Free energy of the three-state Potts antiferromagnet in a field on the square lattice

The infinite square lattice has a site at each integer (x,y). Bonds join sites that differ by (1,0) or (0,1). Each site has a colour a, b or c. δᵢⱼ is 1 for equal colours, uᵢ is 1 for colour a, and both are otherwise 0. The Boltzmann weight has a factor (3/5)^δᵢⱼ for each bond and 3^uᵢ for each site. Z sums these weights on a box of N sites with free boundaries. Bound p = lim (ln Z)/N, which is −βf per site.

Bounds are rounded outwards (lower ones down, upper ones up). Gaps and percentages come from the printed numbers.

Give the states a, b, c independent probabilities (13/27, 7/27, 7/27) on every site. By Gibbs–Bogoliubov, p is at least any state's entropy plus its mean log weight, here 1.0519 + 0.7325 ln(3/5) + (13/27) ln 3, so p ≥ 1.2066.

Order the sites by y, then x, and write the weight as a product of one factor W per site, which depends on that site and on a few earlier ones, its shield. Summing over the last site turns its W into a number R(shield), and so on backwards, so each site multiplies Z by between min R and max R. Moving a positive factor from some sites in one W to their translates in another leaves p unchanged, and can make R more even. Site 0 is the origin, and its shield is the first k of 1, 2, … = (−1,0), (0,−1), (1,−1), (2,−1), (3,−1), (−2,0), (4,−1), (−3,0). Shield states are listed up to exchanging b and c.

With nothing moved, only the sites that interact with site 0 matter.
W = (3/5)^(δ₀₁ + δ₀₂) · 3^u₀, so R(aa) = 27/25 + 2 = 77/25, R(ab) = R(ba) = 9/5 + 3/5 + 1 = 17/5, R(bb) = 3 + 9/25 + 1 = 109/25, R(bc) = 3 + 2×3/5 = 21/5.
Hence 77/25 ≤ e^p ≤ 109/25, and 1.124 ≤ p ≤ 1.473.

At k = 2, move factors from 1 to 0 and 2 to 0.
W = (3/5)^(δ₀₁ + δ₀₂) · 3^u₀ · (7/8)^(2u₀ − u₁ − u₂), so R(aa) = 1.080 + 2×1.306 = 3.692, R(ab) = R(ba) = 1.575 + 0.686 + 1.143 = 3.404, R(bb) = 2.297 + 0.360 + 1 = 3.657, R(bc) = 2.297 + 2×0.600 = 3.497.
Hence, rounding outwards, 3.403 ≤ e^p ≤ 3.693, and 1.224 ≤ p ≤ 1.307.

At k = 3, move factors from 1,2 to 0,3; 1 to 0; 2 to 0 and 3 to 0.
W = (3/5)^(δ₀₁ + δ₀₂) · 3^u₀ · (17/16)^(δ₀₃ − δ₁₂) · (20/23)^(2u₀ − u₁ − u₂) · (60/59)^(u₀ − u₃), so R(aaa) = 3.528, R(aab) = 1.0337 + 1.3225 + 1.2447 ≈ 3.601, R(aba) = R(baa) = 3.472, R(abb) = R(bab) = 3.475, R(abc) = R(bac) = 3.504, R(bba) = 3.527, R(bbb) = 2.171 + 0.360 + 0.941 = 3.472, R(bbc) = 3.510, R(bca) = 3.590, R(bcb) = R(bcc) = 3.544.
Hence, rounding outwards, 3.472 ≤ e^p ≤ 3.601, and 1.244 ≤ p ≤ 1.282.

Next, arbitrary moved factors are optimized for each side separately, the lower one by a local search. The upper bound is then the Markov entropy decomposition, which replaces the entropy per site by that of a site given its shield. Gaps are relative to Δ = p − 1.1243, the gain over uniformly random states, which is 0.134 at the midpoint of the best bounds.
k | shield states | p ≥ | p ≤ | gap/Δ | time
2 | 5 | 1.226 | 1.302 | 57% | 0.2 s
3 | 14 | 1.251 | 1.265 | 10% | 0.2 s
4 | 41 | 1.2574 | 1.2601 | 2.0% | 0.2 s
5 | 122 | 1.2577 | 1.2601 | 1.8% | 0.2 s
6 | 365 | 1.25847 | 1.25898 | 0.38% | 0.5 s
7 | 1,094 | 1.25851 | 1.25893 | 0.31% | 1 s
8 | 3,281 | 1.258674 | 1.258774 | 0.075% | 9 s

Adding (1,−1) at k = 3 divides the gap by 5.4, while adding (3,−1) at k = 5 removes 11% of it. The Bethe approximation, 1.2574, lies 0.95% of Δ below the best lower bound. At k = 6, the upper bound is 1.473 with nothing moved, 1.3012 with one-site factors, 1.25945 with pairs, 1.25899 with triples and 1.25898 with four-site factors, as with all factors.

The local distribution that attains the k = 8 upper bound has, uncertified, ⟨δᵢⱼ⟩ = 0.263 and ⟨uᵢ⟩ = 0.477, against 0.366 and 0.481 in the product state. With the weight 3^(uᵢ) changed to w^(uᵢ), w = 50/17 gives p ≤ 1.249345 and w = 153/50 gives p ≤ 1.268255. As p is convex in ln w, with slope ⟨uᵢ⟩, chords to p ≥ 1.258674 prove 0.471 ≤ ⟨uᵢ⟩ ≤ 0.484, averaged over sites.